A spin glass with unequal bonds on the square lattice, repeating every 16 sites

The infinite square lattice consists of the integer points (x, y), with metric R² = x² + y². Spins σ = ±1 have H = −Σ J σσ′, with bonds on the pairs at R² = 1. The couplings have periods (4,0) and (0,4). Counting x from 0 along each row, the rows y = 0 to 3 of a cell are abcd, efgh, ijkl, mnop. Two letters name a bond, which may cross into the next cell. Unless listed, J = 1.

Sample 1: J = −1 on bf, cg, ij, im, ko; J = −2 on no; J = 2 on dp, ei, hl, mp; J = −3 on gk; J = 3 on ae, bc, co, fg, gh, mn.
Sample 2: J = −1 on ab, dp, eh, fg, fj, lp, mp; J = −2 on ko, mn; J = 2 on ad, cg, co, gk, im; J = 3 on bf, gh, jk, no.
Sample 3: J = −1 on ab, bc, bf, bn, cd, dp, eh, ei, fj, ko; J = −2 on cg; J = 2 on dh; J = −3 on gk, jk, jn, op; J = 3 on ad, ae, hl, im, lp.
Sample 4: J = −1 on ad, ae, gh; J = −2 on ei, fj; J = 2 on cd, hl, il, kl, no; J = −3 on jk; J = 3 on eh, gk, mp, op.

Bound each sample's ground-state energy per cell, E₀, over all configurations of the infinite lattice.

Per cell, E = −S + 2W, where S is the sum of the strengths |J|, and W is that sum over the broken (positive) terms. A loop with a negative product of J is frustrated: it must break a bond. If such loops are weighted so that those through each term add to at most its strength, their total weight is at most W. Those tried here repeat no letter, and loops must close in the infinite lattice.

Sample 1 has S = 51. Its shortest candidates have 4 terms (abfe, bcon, cdhg, efji, fgkj, ghlk, ilpm, klpo), and the best weights give W ≥ 6. Breaking bn, cd, ef, il, jk, kl in every cell would pay for these, but gives abconm no break. Allowing up to 6, 8 terms (28, 84 candidates) gives 13/2, 7.
The certificate puts weight 1 on abfe, bcon, cdhg, fgkj, ghlk, ijnmpl, ehgkopmi. So E₀ ≥ −51 + 2·7 = −37.
Setting σ = +1 only on b, c, j, k, m, n, p, and reversing all spins with each step of (0,4), breaks ab, bn, cd, fj, kl, lp, op, so W = 7 and E₀ = −37. The shortest loops proved 86% of W. A ground state can break terms with spare strength only at zero density, and here these are ad, ae, am, bc, co, dp, ei, fg, hl, mn, no.

Sample 2 has S = 47. Its shortest candidates have 4 terms (abfe, adhe, bcgf, cdpo, efji, ehli, ijnm, jkon), and the best weights give W ≥ 5. Breaking ae, bc, cd, ei, jn in every cell would pay for these, but gives bfgcon no break. Allowing up to 6 terms (26 candidates) gives 6.
The certificate puts weight 1 on abfe, cdpo, ehli, ijnm, bfgcon, bcgkjf. So E₀ ≥ −47 + 2·6 = −35.
Setting σ = −1 only on b, c, f, n, o, p breaks cd, cg, ef, eh, jn, so W = 6 and E₀ = −35. The shortest loops proved 83% of W. Strength is spare on ad, am, dh, gh, gk, im, jk, kl, ko, lp, mn, mp, no.

Sample 3 has S = 52. Its shortest candidates have 4 terms (adhe, adpm, bcgf, cdpo, fgkj, ghlk, ijnm, jkon), and the best weights give W ≥ 6. Breaking dp, eh, fg, gh, ij, ko in every cell would pay for these, but gives adhlie no break. Allowing up to 6 terms (28 candidates) gives 7.
The certificate puts weight 1 on adhe, adpm, bcgf, ghlk, ijnm, jkon, adhlie. So E₀ ≥ −52 + 2·7 = −38.
Setting σ = +1 only on b, d, g, h, j, l, p, and reversing all spins with each step of (4,0), breaks dp, eh, ei, fg, ij, kl, ko, so W = 7 and E₀ = −38. The shortest loops proved 86% of W. Strength is spare on ab, ae, bn, cd, cg, co, ef, fj, gk, hl, im, jk, jn, lp, op.

Sample 4 has S = 49. Its shortest candidates have 4 terms (abfe, adpm, cdhg, ehli, ghlk, jkon), and the best weights give W ≥ 6. Breaking ab, ad, cg, hl, jn in every cell would pay for these, but gives aefbnm no break. Allowing up to 6 terms (26 candidates) gives 7.
The certificate puts weight 2 on ehli; 1 on abfe, adpm, cdhg, ijkonm, jklpon. So E₀ ≥ −49 + 2·7 = −35.
Setting σ = +1 only on j breaks ad, ae, ei, gh, ij, jn, so W = 7 and E₀ = −35. The shortest loops proved 86% of W. Strength is spare on bc, bn, cd, co, eh, fg, fj, gk, jk, kl, mp, op.

All this took 0.1 s, with the cell's loops already listed.